Frustration among eleven commuting Pauli strings on five qubits

Each site has a spin ½ with Pauli matrices X, Y, Z, and a string is a product of these. Using the relations among its commuting terms, find the lowest eigenvalue E₀ of
  (a) H = 5X₁Z₂ + 3X₁Z₃ − 2Z₂Z₃ − 4Z₄Z₅ − 5Z₂Y₄X₅ − 2Z₃X₄Y₅ + 3Z₃Y₄X₅ − 3Y₁Y₂X₃Z₄ + 4Y₁X₂Y₃Z₄ − 3Z₁X₂X₃Z₄ − 5X₁Z₂Z₄Z₅
  (b) H = −3X₁Z₂ + 3X₁Z₃ − Z₂Z₃ + 3Z₄X₅ + X₁Y₄Z₅ + 2Z₂Y₄Z₅ − Z₂X₄Y₅ − 3Z₃X₄Y₅ − 3Z₃Y₄Z₅ + 2Y₁Y₂X₃Z₄ − 3Z₁X₂X₃Z₄
  (c) H = −2Z₁Z₂ − 2Z₁X₃ − 2Z₂X₃ + 2Z₄Y₅ − 2Z₁Y₄Z₅ + Z₂X₄X₅ − 2Z₂Y₄Z₅ − X₃Y₄Z₅ + 2Y₁X₂Y₃Z₄ − 3Z₁X₃Z₄Y₅ − 2Z₂X₃Z₄Y₅
  (d) H = 2X₁Z₂ − 5X₁Z₃ + 3Z₂Z₃ + 5Z₄Z₅ + 3X₁X₄X₅ − 4Z₂X₄X₅ + 3Z₃Y₄Y₅ + 2Z₃X₄X₅ + 3Z₁Y₂Y₃Z₄ − 4Y₁X₂Y₃Z₄ + 2Y₁X₂Y₃Z₅

(a) Give each string the sign that H favours: g₁ = −X₁Z₂, g₂ = −X₁Z₃, g₃ = Z₂Z₃, g₄ = Z₄Z₅, g₅ = Z₂Y₄X₅, g₆ = Z₃X₄Y₅, g₇ = −Z₃Y₄X₅, g₈ = Y₁Y₂X₃Z₄, g₉ = −Y₁X₂Y₃Z₄, g₁₀ = Z₁X₂X₃Z₄, g₁₁ = X₁Z₂Z₄Z₅. With the projectors uₖ = (1 − gₖ)/2,
  H = −39 + 10u₁ + 6u₂ + 4u₃ + 8u₄ + 10u₅ + 4u₆ + 6u₇ + 6u₈ + 8u₉ + 6u₁₀ + 10u₁₁.

Where a product is −1, at least one factor is −1. Among the frustrated products are
  g₁g₄g₁₁ = (−X₁Z₂Z₄Z₅)(X₁Z₂Z₄Z₅) = −1, so u₁ + u₄ + u₁₁ ≥ 1
  g₁g₈g₁₀ = (−Z₁X₂X₃Z₄)(Z₁X₂X₃Z₄) = −1, so u₁ + u₈ + u₁₀ ≥ 1
  g₃g₅g₇ = (Z₃Y₄X₅)(−Z₃Y₄X₅) = −1, so u₃ + u₅ + u₇ ≥ 1
  g₃g₈g₉ = (Y₁X₂Y₃Z₄)(−Y₁X₂Y₃Z₄) = −1, so u₃ + u₈ + u₉ ≥ 1
  g₄g₆g₇ = (Z₃Y₄X₅)(−Z₃Y₄X₅) = −1, so u₄ + u₆ + u₇ ≥ 1
  g₂g₅g₆g₁₁ = (−X₁Z₂Z₃Y₄X₅)(Z₃X₄Y₅)(X₁Z₂Z₄Z₅) = (−X₁Z₂Z₄Z₅)(X₁Z₂Z₄Z₅) = −1, so u₂ + u₅ + u₆ + u₁₁ ≥ 1
With weights 5, 5, 3, 1, 3 and 1 they add up to 10u₁ + u₂ + 4u₃ + 8u₄ + 4u₅ + 4u₆ + 6u₇ + 6u₈ + u₉ + 5u₁₀ + 6u₁₁ ≥ 18. No coefficient exceeds H's, so E₀ ≥ −39 + 18 = −21.

The strings g₁, g₂, g₄, g₅ and g₈ are independent, so some state has g₁ = −1, g₂ = g₄ = g₅ = g₈ = 1. In it
  g₃ = g₁g₂ = −1
  g₆ = g₁g₂g₄g₅ = −1
  g₇ = −g₁g₂g₅ = 1
  g₉ = −g₁g₂g₈ = 1
  g₁₀ = −g₁g₈ = 1
  g₁₁ = −g₁g₄ = 1
It pays for g₁, g₃ and g₆, and has energy −39 + 10 + 4 + 4 = −21. The bounds meet, so E₀ = −21.

(b) Let g₁ = X₁Z₂, g₂ = −X₁Z₃, g₃ = Z₂Z₃, g₄ = −Z₄X₅, g₅ = −X₁Y₄Z₅, g₆ = −Z₂Y₄Z₅, g₇ = Z₂X₄Y₅, g₈ = Z₃X₄Y₅, g₉ = Z₃Y₄Z₅, g₁₀ = −Y₁Y₂X₃Z₄, g₁₁ = Z₁X₂X₃Z₄. Then
  H = −25 + 6u₁ + 6u₂ + 2u₃ + 6u₄ + 2u₅ + 4u₆ + 2u₇ + 6u₈ + 6u₉ + 4u₁₀ + 6u₁₁.

Among the frustrated products are
  g₁g₁₀g₁₁ = (−Z₁X₂X₃Z₄)(Z₁X₂X₃Z₄) = −1, so u₁ + u₁₀ + u₁₁ ≥ 1
  g₃g₆g₉ = (−Z₃Y₄Z₅)(Z₃Y₄Z₅) = −1, so u₃ + u₆ + u₉ ≥ 1
  g₄g₆g₇ = (−Z₂X₄Y₅)(Z₂X₄Y₅) = −1, so u₄ + u₆ + u₇ ≥ 1
With weights 4, 2 and 2 they add up to 4u₁ + 2u₃ + 2u₄ + 4u₆ + 2u₇ + 2u₉ + 4u₁₀ + 4u₁₁ ≥ 8, so E₀ ≥ −25 + 8 = −17.

The strings g₁, g₂, g₄, g₅ and g₁₀ are independent, so some state has g₁ = g₂ = g₄ = g₅ = 1, g₁₀ = −1. In it
  g₃ = −g₁g₂ = −1
  g₆ = g₁g₅ = 1
  g₇ = −g₁g₄g₅ = −1
  g₈ = g₂g₄g₅ = 1
  g₉ = g₂g₅ = 1
  g₁₁ = −g₁g₁₀ = 1
It pays for g₃, g₇ and g₁₀, and has energy −25 + 2 + 2 + 4 = −17. The bounds meet, so E₀ = −17.

(c) Let g₁ = Z₁Z₂, g₂ = Z₁X₃, g₃ = Z₂X₃, g₄ = −Z₄Y₅, g₅ = Z₁Y₄Z₅, g₆ = −Z₂X₄X₅, g₇ = Z₂Y₄Z₅, g₈ = X₃Y₄Z₅, g₉ = −Y₁X₂Y₃Z₄, g₁₀ = Z₁X₃Z₄Y₅, g₁₁ = Z₂X₃Z₄Y₅. Then
  H = −21 + 4u₁ + 4u₂ + 4u₃ + 4u₄ + 4u₅ + 2u₆ + 4u₇ + 2u₈ + 4u₉ + 6u₁₀ + 4u₁₁.

Among the frustrated products are
  g₂g₄g₁₀ = (−Z₁X₃Z₄Y₅)(Z₁X₃Z₄Y₅) = −1, so u₂ + u₄ + u₁₀ ≥ 1
  g₃g₄g₁₁ = (−Z₂X₃Z₄Y₅)(Z₂X₃Z₄Y₅) = −1, so u₃ + u₄ + u₁₁ ≥ 1
  g₆g₈g₁₁ = (−Z₂X₃Z₄Y₅)(Z₂X₃Z₄Y₅) = −1, so u₆ + u₈ + u₁₁ ≥ 1
With weights 2, 2 and 2 they add up to 2u₂ + 2u₃ + 4u₄ + 2u₆ + 2u₈ + 2u₁₀ + 4u₁₁ ≥ 6, so E₀ ≥ −21 + 6 = −15.

The strings g₁, g₂, g₄, g₅ and g₉ are independent, so some state has g₁ = g₂ = g₅ = g₉ = 1, g₄ = −1. In it
  g₃ = g₁g₂ = 1
  g₆ = g₁g₄g₅ = −1
  g₇ = g₁g₅ = 1
  g₈ = g₂g₅ = 1
  g₁₀ = −g₂g₄ = 1
  g₁₁ = −g₁g₂g₄ = 1
It pays for g₄ and g₆, and has energy −21 + 4 + 2 = −15. The bounds meet, so E₀ = −15.

(d) Let g₁ = −X₁Z₂, g₂ = X₁Z₃, g₃ = −Z₂Z₃, g₄ = −Z₄Z₅, g₅ = −X₁X₄X₅, g₆ = Z₂X₄X₅, g₇ = −Z₃Y₄Y₅, g₈ = −Z₃X₄X₅, g₉ = −Z₁Y₂Y₃Z₄, g₁₀ = Y₁X₂Y₃Z₄, g₁₁ = −Y₁X₂Y₃Z₅. Then
  H = −36 + 4u₁ + 10u₂ + 6u₃ + 10u₄ + 6u₅ + 8u₆ + 6u₇ + 4u₈ + 6u₉ + 8u₁₀ + 4u₁₁.

Among the frustrated products are
  g₁g₉g₁₀ = (−Y₁X₂Y₃Z₄)(Y₁X₂Y₃Z₄) = −1, so u₁ + u₉ + u₁₀ ≥ 1
  g₂g₃g₉g₁₀ = (−X₁Z₂)(−Z₁Y₂Y₃Z₄)(Y₁X₂Y₃Z₄) = (−Y₁X₂Y₃Z₄)(Y₁X₂Y₃Z₄) = −1, so u₂ + u₃ + u₉ + u₁₀ ≥ 1
With weights 4 and 2 they add up to 4u₁ + 2u₂ + 2u₃ + 6u₉ + 6u₁₀ ≥ 6, so E₀ ≥ −36 + 6 = −30.

The strings g₁, g₂, g₄, g₅ and g₉ are independent, so some state has g₁ = g₂ = g₄ = g₅ = 1, g₉ = −1. In it
  g₃ = g₁g₂ = 1
  g₆ = g₁g₅ = 1
  g₇ = g₂g₄g₅ = 1
  g₈ = g₂g₅ = 1
  g₁₀ = −g₁g₉ = 1
  g₁₁ = −g₁g₄g₉ = 1
It pays for g₉, and has energy −36 + 6 = −30. The bounds meet, so E₀ = −30.